Quantum Max Cut on a graph with 7 vertices and 10 edges

On 7 qubits, hᵢⱼ = (1 − SWAPᵢⱼ)/2 projects on a singlet. Bound the top eigenvalue λ of Σ hᵢⱼ over the 10 edges 1–2, 2–3, 2–7, 3–4, 3–5, 4–5, 4–7, 5–6, 5–7, 6–7.

Bounds are rounded outwards (lower ones down, upper ones up). Percentages come from the printed bounds, and the share of λ that the matching achieves is rounded down.

Any state's score bounds λ from below. A maximum cut, {1,3,6,7} | {2,4,5}, misses 4–5, 6–7, and scores 8/2 as a product state. Singlets on the matching 2–7, 3–4, 5–6 leave 1/4 on the other edges, and score 3 + 7/4 = 4.75.

From above, a star of d edges has Σh ≤ (d+1)/2, so the positive parts of 2⟨h⟩ − 1 form a fractional matching. Its dual, yᵢ + yⱼ ≥ 1 with y = 1 on {2} and 1/2 on {3…7} (0 elsewhere), gives λ ≤ (10 + 3.5)/2 = 6.75.

Squares of Hermitian operators are nonnegative, and expand by h² = h and {hᵢⱼ, hᵢₖ} = (hᵢⱼ + hᵢₖ − hⱼₖ)/2.
  (9 − 5(h₁₂ + h₂₃) − 3h₂₇)² = 81 − 45(h₁₂ + h₂₃) − 30h₂₇ − 12.5h₁₃ − 7.5(h₁₇ + h₃₇), weight 6
  (4 − 2h₃₄ − h₄₅ − 3h₄₇)² = 16 − 8h₃₄ − 4.5h₄₅ − 10.5h₄₇ − h₃₅ − 3h₃₇ − 1.5h₅₇, weight 10
  (5 − 3(h₃₅ + h₅₆) − (h₄₅ + h₅₇))² = 25 − 13.5(h₃₅ + h₅₆) − 5.5(h₄₅ + h₅₇) − 1.5(h₃₄ + h₃₇ + h₄₆ + h₆₇) − 4.5h₃₆ − 0.5h₄₇, weight 6
  (6 − 2(h₂₇ + h₆₇) − 4h₄₇ − h₅₇)² = 36 − 13(h₂₇ + h₆₇) − 22h₄₇ − 7h₅₇ − 4(h₂₄ + h₄₆) − (h₂₅ + h₅₆) − 2(h₂₆ + h₄₅), weight 7
  (3 − 2(h₃₄ + h₃₅ + h₄₅))² = 9 − 6(h₃₄ + h₃₅ + h₄₅), weight 30
  (3 − 2(h₅₆ + h₅₇ + h₆₇))² = 9 − 6(h₅₆ + h₅₇ + h₆₇), weight 29
The weighted sum is ≥ 0, with constant 6×81 + 10×16 + 6×25 + 7×36 + 30×9 + 29×9 = 1579. Dropping non-edges, each coefficient of −h should reach 271:
  1–2: 6×45 = 270, short by 1
  2–3: 6×45 = 270, short by 1
  2–7: 6×30 + 7×13 = 271
  3–4: 10×8 + 6×1.5 + 30×6 = 269, short by 2
  3–5: 10×1 + 6×13.5 + 30×6 = 271
  4–5: 10×4.5 + 6×5.5 + 7×2 + 30×6 = 272
  4–7: 10×10.5 + 6×0.5 + 7×22 = 262, short by 9
  5–6: 6×13.5 + 7×1 + 29×6 = 262, short by 9
  5–7: 10×1.5 + 6×5.5 + 7×7 + 29×6 = 271
  6–7: 6×1.5 + 7×13 + 29×6 = 274
Since h ≤ 1, λ ≤ (1579 + 22)/271 < 5.9078.

Diagonalization certifies 5.56896 ≤ λ ≤ 5.56897. Measured from the lower end, the stars are 21% off and these squares 6.1%. At level k of a hierarchy, a semidefinite program finds the best sum of squares of degree-k polynomials in Paulis or swaps:
  Pauli level 1 (21 moments): λ ≤ 7.6094, 37% off
  swap level 1 (126 moments): λ ≤ 5.6249, 1.0% off
  Pauli level 2 (126 moments): λ ≤ 5.5846, 0.28% off
  swap level 2 (231 moments, 2 s): λ ≤ 5.56897, <0.001% off

Uncertified ⟨h⟩ at swap level 1 (in brackets, the top eigenstate): 0.73 (0.73) on 1–2, 0.64 (0.65) on 2–3, 0.57 (0.56) on 2–7, 0.56 (0.57) on 3–4, 0.47 (0.41) on 3–5, 0.38 (0.40) on 4–5, 0.80 (0.78) on 4–7, 0.82 (0.86) on 5–6, 0.24 (0.22) on 5–7, 0.42 (0.39) on 6–7. The relaxation puts 7.536 on the 21 pairs within {1…7}, where a total spin ≥ 1/2 allows (7 − 1)(7 + 3)/8 = 7.5. That constraint alone gives 5.6224, closing 4% of the gap.

Total spin 7/2 scores 0. For each lower total spin S, the top eigenvalue, and its bound from swap level 1 with ⟨hS²⟩ = S(S+1)⟨h⟩ imposed:
  S = 5/2, irrep [6,1], dimension 7 − 1 = 6: 2.869; bound 2.869
  S = 3/2, irrep [5,2], dimension 21 − 7 = 14: 4.730; bound 4.756
  S = 1/2, irrep [4,3], dimension 35 − 21 = 14: 5.569; bound 5.612
Only S = 1/2 has a bound reaching λ.

By the printed squares alone, the matching achieves 4.75/5.9078 ≥ 80.4% of λ.